The order of the levels of a Woods–Saxon model of the neutrons in ⁸⁰Zr

In the continuum in three dimensions, H = −21∇² + V(r), in MeV and fm, with V(r) = −51/(1 + e^(1.5(r − 5.5))). The spin–orbit term −0.7(ℓ·s)V′/r is added. The parameters are round model values. A level's label starts with its number of radial nodes plus one. In what order do the bound levels come, as 40 spin-½ particles fill them, and how short a proof does each step have?

Bounds are rounded outwards (lower ones down, upper ones up), and each staircase's heights away from the curve that it bounds, sometimes with an extra margin. Gaps between levels come from the printed numbers.

At a fixed energy ε, the reduced radial function obeys w″ = Qw, with Q = ℓ(ℓ + 1)/r² + (U − ε)/21 and U the whole potential. By Sturm's theorem its zeros count the sector's levels below ε, and raising Q can only remove zeros. So a staircase above Q can prove that one level is below ε, and a staircase below Q that the next is above. The table lists consecutive levels from a validated integration, leaving out the deepest, with the running number of states. It then gives the gap to the next level, between the middles of their intervals and relative to the lower one's binding energy, a separating ε, and the fewest steps found for the two staircases, with at most 60 each and round radii.

level | E between | states | gap | ε | steps
1d5/2 | −28.71 and −28.70 | 14 | 9.7% | −27 | 18 + 22
1d3/2 | −25.915 and −25.914 | 18 | 2.3% | – | none found
2s1/2 | −25.308 and −25.307 | 20 | 19% | −23 | 8 + 9
1f7/2 | −20.48 and −20.47 | 28 | 21% | −19 | 22 + 15
2p3/2 | −16.079 and −16.078 | 32 | 2.8% | – | none found
1f5/2 | −15.627 and −15.626 | 38 | 8.7% | – | none found
2p1/2 | −14.27 and −14.26 | 40 | 18% | −13 | 43 + 21
1g9/2 | −11.76 and −11.75 | 50 | 39% | −10 | 19 + 17
2d5/2 | −7.156 and −7.155 | 56 | 25% | – | none found
3s1/2 | −5.346 and −5.345 | 58 | – | – | –
In this model the 40 particles close the 2p1/2 shell, at least 2.50 below 1g9/2.

Two of these pairs of staircases are written out below. On a step of height ±k², let a be k times its length. Then y = w′/w becomes k(y + k tanh a)/(k + y tanh a) for +k², and k(y − k tan a)/(k + y tan a) for −k². w starts at zero, and the last step adds a zero if it's entered with y < −k. A wall is an infinitely high step, which starts w at zero or ends the count. Each row gives the radius where a step ends, its height (proved in interval arithmetic), a, the new y and the zeros so far. The proof itself uses unrounded a and y.

For 2s1/2 < −23, ℓ = 0 and ℓ·s = 0, and a staircase above Q must give at least two zeros:
r | height | a | y | zeros
2.4 | −1.31 | 2.747 | −2.748 | 0
4 | −1.1 | 1.678 | 0.2760 | 1
4.5 | −0.89 | 0.4717 | −0.1786 | 1
4.9 | −0.63 | 0.3175 | −0.4745 | 1
5.3 | −0.29 | 0.2154 | −0.7338 | 1
5.8 | 0.15 | 0.1936 | −1.035 | 1
7.7 | 1.01 | 1.909 | −4.947 | 1
∞ | 1.1 | – | k ≈ 1.049 | 2

For 1f7/2 > −23, ℓ = 3 and ℓ·s = 3/2, and a staircase below Q must give no zeros:
r | height | a | y | zeros
2.1 | 1.391 | 2.477 | 1.196 | 0
2.65 | 0.389 | 0.3430 | 0.8585 | 0
3.1 | −0.053 | 0.1036 | 0.6014 | 0
3.5 | −0.288 | 0.2147 | 0.3893 | 0
5 | −0.451 | 1.007 | −0.3514 | 0
5.4 | −0.241 | 0.1964 | −0.5236 | 0
5.9 | 0.025 | 0.07906 | −0.6918 | 0
6.8 | 0.431 | 0.5909 | −0.7790 | 0
∞ | 0.99 | – | k ≈ 0.9950 | 0

For 1g9/2 < −10, ℓ = 4 and ℓ·s = 2, and a staircase above Q must give at least one zero:
r | height | a | y | zeros
1.7 | wall | – | ∞ | 0
2.3 | 4.967 | 1.337 | 2.559 | 0
2.7 | 1.831 | 0.5413 | 1.669 | 0
3 | 0.8 | 0.2683 | 1.278 | 0
3.3 | 0.288 | 0.1610 | 0.9881 | 0
3.5 | −0.082 | 0.05727 | 0.8112 | 0
3.7 | −0.27 | 0.1039 | 0.6510 | 0
3.9 | −0.419 | 0.1295 | 0.5011 | 0
4.2 | −0.535 | 0.2194 | 0.2932 | 0
4.8 | −0.648 | 0.4830 | −0.1083 | 0
5 | −0.595 | 0.1543 | −0.2333 | 0
5.2 | −0.5 | 0.1414 | −0.3504 | 0
5.4 | −0.377 | 0.1228 | −0.4585 | 0
5.6 | −0.235 | 0.09695 | −0.5569 | 0
5.8 | −0.083 | 0.05762 | −0.6455 | 0
6.1 | 0.14 | 0.1122 | −0.7479 | 0
6.4 | 0.335 | 0.1736 | −0.8336 | 0
7 | 0.59 | 0.4609 | −0.9440 | 0
∞ | 0.722 | – | k ≈ 0.8497 | 1

For 2d5/2 > −10, ℓ = 2 and ℓ·s = 1, and a staircase below Q must give at most one zero:
r | height | a | y | zeros
1.05 | 3.48 | 1.959 | 1.941 | 0
1.45 | 0.9 | 0.3795 | 1.312 | 0
1.75 | 0.01 | 0.03000 | 0.9438 | 0
2.05 | −0.52 | 0.2163 | 0.6099 | 0
2.3 | −0.81 | 0.2250 | 0.3497 | 0
2.6 | −1.05 | 0.3074 | 0.02197 | 0
3 | −1.25 | 0.4472 | −0.5095 | 0
4.8 | −1.41 | 2.137 | 0.8105 | 1
5.1 | −1.17 | 0.3245 | 0.3567 | 1
5.4 | −0.98 | 0.2970 | 0.04841 | 1
5.6 | −0.75 | 0.1732 | −0.1021 | 1
5.8 | −0.57 | 0.1510 | −0.2215 | 1
6 | −0.4 | 0.1265 | −0.3160 | 1
6.3 | −0.23 | 0.1439 | −0.4262 | 1
6.8 | −0.01 | 0.05000 | −0.5481 | 1
7.5 | 0.26 | 0.3569 | −0.5912 | 1
∞ | 0.45 | – | k ≈ 0.6708 | 1